A quantum Hall bilayer at total filling 2/5 of graphene's N = 2 Landau level, with softened Coulomb repulsion

Spin-polarized electrons, half in each of two infinite planes, are confined to graphene's N = 2 Landau level, at total filling ν = 2/5, with no tunnelling. Lengths are in magnetic lengths ℓ, and energies in e²/ℓ. The Coulomb law is softened over a length 0.5. The pair potential is v(r) = 1/√(r² + 0.25), with transform v̂(k) = 2π exp(−0.5k)/k. The level's form factor is F = 1 − (3/4)x + (1/16)x², with x = k². Between the layers it is v_o = v(√(r² + d²)), for separations d = 0.2, 0.6 and 2. We bound ε, the least interaction energy per particle less the uniform mean field, in this projected model.

Bounds are rounded outwards: lower ones and their terms down, and upper ones (the trial states' energies) up. Gaps and percentages come from the printed numbers.

A particle has on average aₘ ≥ 0 partners of relative angular momentum m in its own layer, and bₘ ≥ 0 in the other. The guiding centres Rⱼ have three nonnegative structure factors s = ⟨|Σⱼσⱼ exp(ik·Rⱼ)|²⟩/N, averaged over angles. In s₊, σ = 1 and the mean density's peak is removed; in s₋, σ = ±1 by layer; and in sₓ, σ flips the layer. With [f] = ∫s f exp(−x/2) dx, x = k² and Laguerre's Lₘ(x),

aₘ = 2/5 − 2(−1)ᵐ + ([Lₘ]₊ + [Lₘ]₋)/2, bₘ = 2/5 + ([Lₘ]₊ − [Lₘ]₋)/2, [Lₘ]ₓ = (−1)ᵐ(2 − bₘ).

The last relation holds because swapping a pair's labels is, by the statistics, swapping its positions. Likewise aₘ = 0 for even m. With U_± = F²(v̂ ± v̂_o)/(8π), ε = ε₀ + ([U₊]₊ + [U₋]₋)/2, where ε₀ = −½∫(U₊ + U₋) exp(−x/2) dx = −0.26652, rounded down. Since s ≥ 0, any W ≤ U has [W] ≤ [U], and any Y ≥ 0 has [Y] ≥ 0. A certificate is a W whose moment the constraints bound from below. Interval arithmetic proves each inequality for all x > 0.

d = 0.2.
W₊ = 0.019865L₀ + 0.000585L₁ + 0.01221L₂ + 0.01131L₃ + 0.00557L₄ + 0.00118L₅ = 0.05072 − 0.087115x + 0.09136x²/2 − 0.04539x³/6 + 0.01147x⁴/24 − 0.00118x⁵/120 ≤ U₊
W₋ = 0.001845L₀ + 0.000595L₁ + 0.001L₂ + 0.00083L₃ + 0.00043L₄ + 0.00013L₅ = 0.00483 − 0.007455x + 0.00737x²/2 − 0.00385x³/6 + 0.00108x⁴/24 − 0.00013x⁵/120 ≤ U₋
Y = 0.00001L₀ − 0.00001L₁ + 0.00001L₂ = 0.00001 − 0.00001x + 0.00001x²/2 ≥ 0

x | 0.5 | 1 | 1.4 | 1.6 | 2.2 | 4.9 | 7.5 | 9.8
U₊ | 0.2010 | 0.0291 | 0.0012 | 0.0003 | 0.0189 | 0.0988 | 0.0543 | 0.0038
W₊ | 0.0177 | 0.0022 | −0.0007 | 0.0003 | 0.0103 | 0.0784 | 0.0542 | −0.0167
U₋ | 0.0027 | 0.0006 | 0.00003 | 8×10⁻⁶ | 0.0005 | 0.0042 | 0.0029 | 0.0002
W₋ | 0.0019 | 0.0005 | 0.00002 | −9×10⁻⁶ | 0.0004 | 0.0042 | 0.0022 | −0.0011
Y | 6×10⁻⁶ | 5×10⁻⁶ | 6×10⁻⁶ | 7×10⁻⁶ | 0.00001 | 0.0001 | 0.0002 | 0.0004

So [W₊]₊ + [W₋]₋ − [Y]ₓ = 0.05252 − 0.10144ν + 0.01803b₀ + 0.00118a₁ + 0.01122b₂ + 0.01214a₃ + 0.01048b₃ + 0.00514b₄ + 0.00131a₅ + 0.00105b₅, and ε ≥ −0.26652 + 0.00597 = −0.26055.

d = 0.6.
W₊ = 0.01974L₀ + 0.003595L₁ + 0.011405L₂ + 0.009845L₃ + 0.00475L₄ + 0.001055L₅ = 0.05039 − 0.080215x + 0.07999x²/2 − 0.039395x³/6 + 0.010025x⁴/24 − 0.001055x⁵/120 ≤ U₊
W₋ = 0.01094L₀ + 0.003605L₁ + 0.005835L₂ + 0.004925L₃ + 0.0026L₄ + 0.000855L₅ = 0.02876 − 0.044725x + 0.04476x²/2 − 0.023875x³/6 + 0.006875x⁴/24 − 0.000855x⁵/120 ≤ U₋
Y = 0.00001L₀ − 0.00001L₁ + 0.00001L₂ = 0.00001 − 0.00001x + 0.00001x²/2 ≥ 0

x | 0.5 | 1 | 1.5 | 1.6 | 2.1 | 4.9 | 7.4 | 9.9
U₊ | 0.1854 | 0.0260 | 0.00005 | 0.0003 | 0.0125 | 0.0791 | 0.0439 | 0.0021
W₊ | 0.0195 | 0.0040 | −0.0001 | 0.0002 | 0.0053 | 0.0611 | 0.0438 | −0.0182
U₋ | 0.0184 | 0.0036 | 8×10⁻⁶ | 0.0001 | 0.0025 | 0.0239 | 0.0160 | 0.0009
W₋ | 0.0115 | 0.0027 | −6×10⁻⁶ | −3×10⁻⁶ | 0.0020 | 0.0238 | 0.0118 | −0.0074
Y | 6×10⁻⁶ | 5×10⁻⁶ | 6×10⁻⁶ | 7×10⁻⁶ | 0.00001 | 0.0001 | 0.0002 | 0.0004

So [W₊]₊ + [W₋]₋ − [Y]ₓ = 0.06272 − 0.10078ν + 0.00881b₀ + 0.0072a₁ + 0.00558b₂ + 0.01477a₃ + 0.00492b₃ + 0.00215b₄ + 0.00191a₅ + 0.0002b₅, and ε ≥ −0.26652 + 0.01120 = −0.25532.

d = 2.
W₊ = 0.02155L₀ + 0.0065L₁ + 0.01155L₂ + 0.01005L₃ + 0.00525L₄ + 0.00165L₅ = 0.05655 − 0.089x + 0.0897x²/2 − 0.04755x³/6 + 0.0135x⁴/24 − 0.00165x⁵/120 ≤ U₊
W₋ = 0.02125L₀ + 0.0065L₁ + 0.01125L₂ + 0.00995L₃ + 0.00525L₄ + 0.00165L₅ = 0.05585 − 0.0881x + 0.0891x²/2 − 0.04745x³/6 + 0.0135x⁴/24 − 0.00165x⁵/120 ≤ U₋

x | 0.5 | 1 | 1.5 | 2 | 4 | 5.5 | 5.9 | 9.2
U₊ | 0.1357 | 0.0179 | 0.00003 | 0.0060 | 0.0480 | 0.0516 | 0.0488 | 0.0068
W₊ | 0.0223 | 0.0050 | −0.00004 | 0.0031 | 0.0409 | 0.0508 | 0.0483 | −0.0138
U₋ | 0.0681 | 0.0117 | 0.00002 | 0.0048 | 0.0440 | 0.0490 | 0.0466 | 0.0067
W₋ | 0.0220 | 0.0049 | −0.00001 | 0.0031 | 0.0400 | 0.0487 | 0.0459 | −0.0186

So [W₊]₊ + [W₋]₋ = 0.0796 − 0.1131ν + 0.0003b₀ + 0.013a₁ + 0.0003b₂ + 0.02a₃ + 0.0001b₃ + 0.0033a₅, and ε ≥ −0.26652 + 0.01718 = −0.24934.

Upper bounds come from Hartree–Fock states. In a coherent one every electron is in the layers' even superposition, and in a staggered one each layer has its own shifted copy of the pattern.

State | d = 0.2 | d = 0.6 | d = 2
coherent uniform occupation | −0.1056 | −0.1005 | −0.0849
coherent stripes | −0.2277 (period 5.6) | −0.2187 (period 5.6) | −0.1879 (period 5.6)
coherent triangular Wigner crystal | −0.2235 | −0.2160 | −0.1872
coherent triangular crystal of 2-particle bubbles | −0.2351 | −0.2258 | −0.1938
coherent triangular crystal of 3-particle bubbles | −0.2283 | −0.2196 | −0.1896
coherent triangular crystal of 4-particle bubbles | −0.2118 | −0.2044 | −0.1786
staggered stripes | −0.2266 (period 11.1) | −0.2127 (period 10.2) | −0.2011 (period 6)
staggered triangular Wigner crystal | −0.2264 | −0.2269 | −0.2275
staggered square Wigner crystal | −0.2242 | −0.2246 | −0.2252
staggered square crystal of 2-particle bubbles | −0.2332 | −0.2267 | −0.2071

Optimized lower bounds follow, first from the pair constraints up to a given m, and last with one group of them left out.

Constraints | d = 0.2 | d = 0.6 | d = 2 | Time
s ≥ 0 alone | −0.2666 | −0.2666 | −0.2666 | –
m ≤ 1 | −0.2666 | −0.2666 | −0.2666 | 0.08 s
m ≤ 3 | −0.2646 | −0.2623 | −0.2607 | 0.2 s
m ≤ 5 | −0.2605 | −0.2553 | −0.2492 | 0.2 s
m ≤ 7 | −0.2605 | −0.2549 | −0.2473 | 0.3 s
m ≤ 11 | −0.2604 | −0.2547 | −0.2473 | 0.4 s
m ≤ 15 | −0.2603 | −0.2545 | −0.2471 | 0.6 s
m ≤ 19 | −0.2603 | −0.2545 | −0.2469 | 0.9 s
m ≤ 19 without the statistics' zeros | −0.2603 | −0.2546 | −0.2471 | –
m ≤ 18 without aₘ ≥ 0 | −0.2665 | −0.2663 | −0.2662 | –
m ≤ 19 without bₘ ≥ 0 | −0.2649 | −0.2572 | −0.2471 | –
m ≤ 19 without sₓ ≥ 0 | −0.2603 | −0.2545 | −0.2469 | –

With gaps relative to the best trial energy:
At d = 0.2, −0.2603 ≤ ε ≤ −0.2351 (11%).
At d = 0.6, −0.2545 ≤ ε ≤ −0.2269 (12%).
At d = 2, −0.2469 ≤ ε ≤ −0.2275 (8.5%).

The first amplitudes at the relaxations' optima are uncertified, and 0 means under 0.0005.

m | 0 | 1 | 2 | 3 | 4 | 5 | 6 | 7
pseudopotential Vₘ in a layer | 0.459 | 0.373 | 0.344 | 0.307 | 0.269 | 0.238 | 0.215 | 0.197
d = 0.2, Vₘ across | 0.454 | 0.371 | 0.341 | 0.304 | 0.268 | 0.237 | 0.214 | 0.197
d = 0.2, aₘ | 0 | 0 | 0 | 0 | 0 | 0 | 0 | 2.95
d = 0.2, bₘ | 0 | 1.25 | 0 | 0 | 0 | 0 | 2.58 | 1.04
d = 0.6, Vₘ across | 0.421 | 0.354 | 0.322 | 0.289 | 0.258 | 0.232 | 0.211 | 0.194
d = 0.6, aₘ | 0 | 0 | 0 | 0 | 0 | 0 | 0 | 2.46
d = 0.6, bₘ | 0 | 1.28 | 0 | 0 | 0 | 0 | 2.65 | 0.85
d = 2, Vₘ across | 0.300 | 0.272 | 0.250 | 0.231 | 0.214 | 0.200 | 0.187 | 0.176
d = 2, aₘ | 0 | 0 | 0 | 0 | 0 | 0 | 0 | 0.85
d = 2, bₘ | 0 | 1.33 | 0 | 0 | 0 | 0.67 | 2.10 | 0